Casimir bounds for Mn₈Fe₄ as a cubane inside an eight-membered ring

Sites 1, 2, 3, 4, 6, 8, 10, 12 are Mn³⁺ (s = 2); sites 5, 7, 9, 11 are Fe³⁺ (s = 5/2). H = Σ J Sᵢ·Sⱼ over 26 bonds (model values, cm⁻¹):
J = 30 on 5–6, 5–12, 6–7, 7–8, 8–9, 9–10, 10–11, 11–12
J = 10 on 1–2, 1–3, 1–4, 1–5, 2–3, 2–4, 2–7, 3–4, 3–9, 4–11
J = −8 on 1–6, 1–12, 2–6, 2–8, 3–8, 3–10, 4–10, 4–12
Bound E₀, the lowest of its 5.1×10⁸ energies, by splitting H into solvable pieces.

Bounds are rounded outwards (lower ones down, upper ones up). Gaps, the slack and its shares come from the printed numbers.

If H is a sum of pieces, E₀ is at least the sum of their lowest eigenvalues. S(A) sums the spins on the sites A, so S(A)² = Σ s(s+1) + 2Σ Sᵢ·Sⱼ. Two such spins of sizes a and b, coupled to c (written a ⊗ b → c), have S(A)·S(B) = [c(c+1) − a(a+1) − b(b+1)]/2. Images are under the 8 symmetries generated by (2 4)(6 12)(7 11)(8 10) and (1 2)(3 4)(5 7)(8 12)(9 11).

Minimizing each bond, E₀ ≥ −6×10×2×(2 + 1) − 4×10×2×(5/2 + 1) − 8×8×2×2 − 8×30×2×(5/2 + 1) = −2576. That would need S₁·S(2,3,4,5) = −3×6 − 7 = −25, below its minimum −19.

A star is a site with some of its neighbours. A linear program shares the couplings among stars:
  5 S₁·S(2,3,4,5) ≥ −5×2×(17/2 + 1) = −95; likewise S₂·S(1,3,4,7), S₃·S(1,2,4,9) and S₄·S(1,2,3,11)
  5 S₅·S(1,6,12) ≥ −5×(5/2)×(6 + 1) = −87.5; likewise S₇·S(2,6,8), S₉·S(3,8,10) and S₁₁·S(4,10,12)
  25 S₆·S(5,7) ≥ −25×2×(5 + 1) = −300; likewise S₈·S(7,9), S₁₀·S(9,11) and S₁₂·S(5,11)
  −8 S₁·S₆ ≥ −8×2×2 = −32; likewise S₁·S₁₂, S₂·S₆, S₂·S₈, S₃·S₈, S₃·S₁₀, S₄·S₁₀ and S₄·S₁₂
Pairs in several pieces get their full J: 2×5 = 10 on 1–2, 1–3, 1–5; 25 + 5 = 30 on 5–6 (and pairs equivalent by symmetry). So E₀ ≥ −4×95 − 4×87.5 − 4×300 − 8×32 = −2186. No weights do better: ⟨Sᵢ·Sⱼ⟩ = −4 on 1–2; −5.5 on 1–3, 1–5; 4 on 1–6; −6 on 5–6 (and images) obeys all such inequalities at this energy. But it makes S(1,2,3,4)² = 24 + 2×(−4×4 − 2×5.5) = −30, below its minimum 0.

Adding triangles and tetrahedra:
  5 S(1,2,3,4)² ≥ 0
  10 S₅·S(1,6,12) ≥ −10×(5/2)×(6 + 1) = −175; likewise S₇·S(2,6,8), S₉·S(3,8,10) and S₁₁·S(4,10,12)
  20 S₆·S(5,7) ≥ −20×2×(5 + 1) = −240; likewise S₈·S(7,9), S₁₀·S(9,11) and S₁₂·S(5,11)
  −8 S₁·S₆ ≥ −8×2×2 = −32; likewise S₁·S₁₂, S₂·S₆, S₂·S₈, S₃·S₈, S₃·S₁₀, S₄·S₁₀ and S₄·S₁₂
Pairs in several pieces get their full J: 20 + 10 = 30 on 5–6 (and pairs equivalent by symmetry). Subtract the squares' s(s+1) terms, 20×6 = 120. So E₀ ≥ −4×175 − 4×240 − 8×32 − 120 = −2036. Bicliques such as S(1,2)·S(3,4,6) gain nothing.

S(A)², S(B)² and S(A)·S(B) commute, so mixed pieces are solvable too, bonded or not:
  −0.7 S(1,3)·S(6,8,10,12) + 1.3 S(1,3)² + 0.05 S(6,8,10,12)² is least at 0 ⊗ 0 → 0: −0.7×0 + 1.3×0 + 0.05×0 = 0 [2 images]
  −1.5 S(6,8)·S(1,2,3,10) + 0.6 S(6,8)² + 0.6 S(1,2,3,10)² is least at 4 ⊗ 5 → 9: −1.5×20 + 0.6×20 + 0.6×30 = 0 [8 images]
  −1.3 S(6,10)·S(1,2,3,4) + 0.3 S(6,10)² + 0.65 S(1,2,3,4)² is least at 4 ⊗ 4 → 8: −1.3×16 + 0.3×20 + 0.65×20 = −1.8 [2 images]
  −8 S₆·S(1,2,8,12) + 1.3 S(1,2,8,12)² is least at 2 ⊗ 6 → 8: −8×12 + 1.3×42 = −41.4 [4 images]
  10 S₅·S(1,6,12) + 2.1 S(1,6,12)² is least at 5/2 ⊗ 5 → 5/2: 10×(−15) + 2.1×30 = −87 [4 images]
  20 S₅·S(6,12) + 6.1 S(6,12)² is least at 5/2 ⊗ 4 → 3/2: 20×(−12.5) + 6.1×20 = −128 [4 images]
Pairs in several pieces get their full J: 2.6 + 2×1.3 + 4×1.2 = 10 on 1–2, 1–3; 4.2 + 2.6 + 1.2 − 0.7 − 1.3 − 4×1.5 − 8 = −8 on 1–6; 2.6 + 2×1.2 − 0.7 − 1.3 − 2×1.5 = 0 on 1–8; 20 + 10 = 30 on 5–6; 12.2 + 4.2 + 2×1.2 + 2×0.1 − 2×1.5 − 2×8 = 0 on 6–8; 2×2.6 + 0.6 + 2×0.1 − 4×1.5 = 0 on 6–10 (and pairs equivalent by symmetry). Subtract the squares' s(s+1) terms, 135.6×6 = 813.6. So E₀ ≥ −2×1.8 − 4×41.4 − 4×87 − 4×128 − 813.6 = −1842.8.

Any state's mean energy bounds E₀ from above. A collinear state with 2, 5, 7, 9, 11 down frustrates 1–3, 1–4, 2–6, 2–7, 2–8, 3–4 and gives −8×150 − 3×50 − 3×40 − 6×32 + 2×32 + 3×40 + 50 = −1428. In a coupled state Sᵢ acts as gᵢS(A) (projection theorem), with g = 1 at first. Joining A to B adds the energy K times the product S(A)·S(B), where K = Σ J gᵢgⱼ over the bonds between them:
  Align S(1,4) to 4: g = 1/2, inner bonds 10×4 = 40.
  Align S(3,8,10) to 6: g = 1/3, inner bonds −2×8×4 = −64.
  Align S(5,11) to 5: g = 1/2.
  S(3,8,10) with S₉, 6 ⊗ 5/2 → 7/2: product (15.75 − 42 − 8.75)/2 = −17.5, K = 10×(1/3) + 2×30×(1/3) = 70/3, energy −1225/3; g scales by (42 − 17.5)/15.75 = 14/9 and −5/9.
  S(1,4) with S₂, 4 ⊗ 2 → 2: product (6 − 20 − 6)/2 = −10, K = 2×10×(1/2) = 10, energy −100; g scales by (20 − 10)/6 = 5/3 and −2/3.
  S(1,2,4) with S₁₂, 2 ⊗ 2 → 4: product (20 − 6 − 6)/2 = 4, K = −2×8×(5/6) = −40/3, energy −160/3; g scales by 1/2 and 1/2.
  S(3,8,9,10) with S₆, 7/2 ⊗ 2 → 11/2: product (35.75 − 15.75 − 6)/2 = 7, K = 0, energy 0; g scales by (15.75 + 7)/35.75 = 7/11 and 4/11.
  S(3,6,8,9,10) with S₇, 11/2 ⊗ 5/2 → 3: product (12 − 35.75 − 8.75)/2 = −16.25, K = 30×(4/11) + 30×(98/297) = 2060/99, energy −33475/99; g scales by (35.75 − 16.25)/12 = 13/8 and −5/8.
  S(1,2,4,12) with S(3,6…10), 4 ⊗ 3 → 7: product (56 − 20 − 12)/2 = 12, K = 7151/1782, energy 14302/297; g scales by (20 + 12)/56 = 4/7 and 3/7.
  S(1,2,3,4,6…10,12) with S(5,11), 7 ⊗ 5 → 2: product (6 − 56 − 30)/2 = −40, K = 2×10×(5/21)×(1/2) + 30×(39/154)×(1/2) + 30×(91/396)×(1/2) + 2×30×(2/7)×(1/2) = 5605/308, energy −56050/77.
So E₀ ≤ 40 − 64 − 1225/3 − 100 − 160/3 − 33475/99 + 14302/297 − 56050/77 < −1603.5, with S = 2.

method | certified E₀ | relative gap to −1703.8
26 bonds | ≥ −2576.0 | 51%
+ 288 stars | ≥ −2186.0 | 28%
+ 17 triangles and tetrahedra | ≥ −2036.0 | 19%
+ 27 bicliques | ≥ −2036.0 | 19%
24 pieces as above | ≥ −1842.8 | 8.2%
best mixed pieces found on pairs, ≤ 6 connected sites, stars or bicliques (0.3 s) | ≥ −1840.5 | 8.0%
SDP, ⟨O†O⟩ ≥ 0 for O linear in the spins (13 moments, <0.1 s) | ≥ −2163.1 | 27%
SDP, O quadratic (330 moments, 0.3 s) | ≥ −1725.8 | 1.3%
collinear | ≤ −1428.0 | 16%
coupled | ≤ −1603.5 | 5.9%
matrix-product state (80 multiplets kept, S = 2, 7 s) | ≤ −1703.8 | 0

Uncertified ⟨Sᵢ·Sⱼ⟩, averaged over images, in the matrix-product state (coupled state in brackets): 0.85 (−0.12) on 1–2, −3.13 (−1.16) on 1–3, −4.31 (−3.21) on 1–5, 2.55 (1.97) on 1–6, −5.58 (−5.50) on 5–6. The last split's slack, −1703.8 + 1842.8 = 139, divides among its pieces by how far their means in that state (from unrounded correlations) exceed their minima:
piece | mean | minimum | share with images
20 S₅·S(6,12) + 6.1 S(6,12)² | −110.1 | −128 | 52%
−8 S₆·S(1,2,8,12) + 1.3 S(1,2,8,12)² | −35.8 | −41.4 | 16%
10 S₅·S(1,6,12) + 2.1 S(1,6,12)² | −81.8 | −87 | 15%
−1.5 S(6,8)·S(1,2,3,10) + 0.6 S(6,8)² + 0.6 S(1,2,3,10)² | 2.3 | 0 | 13%
−1.3 S(6,10)·S(1,2,3,4) + 0.3 S(6,10)² + 0.65 S(1,2,3,4)² | −0.2 | −1.8 | 2%
−0.7 S(1,3)·S(6,8,10,12) + 1.3 S(1,3)² + 0.05 S(6,8,10,12)² | 1.2 | 0 | 2%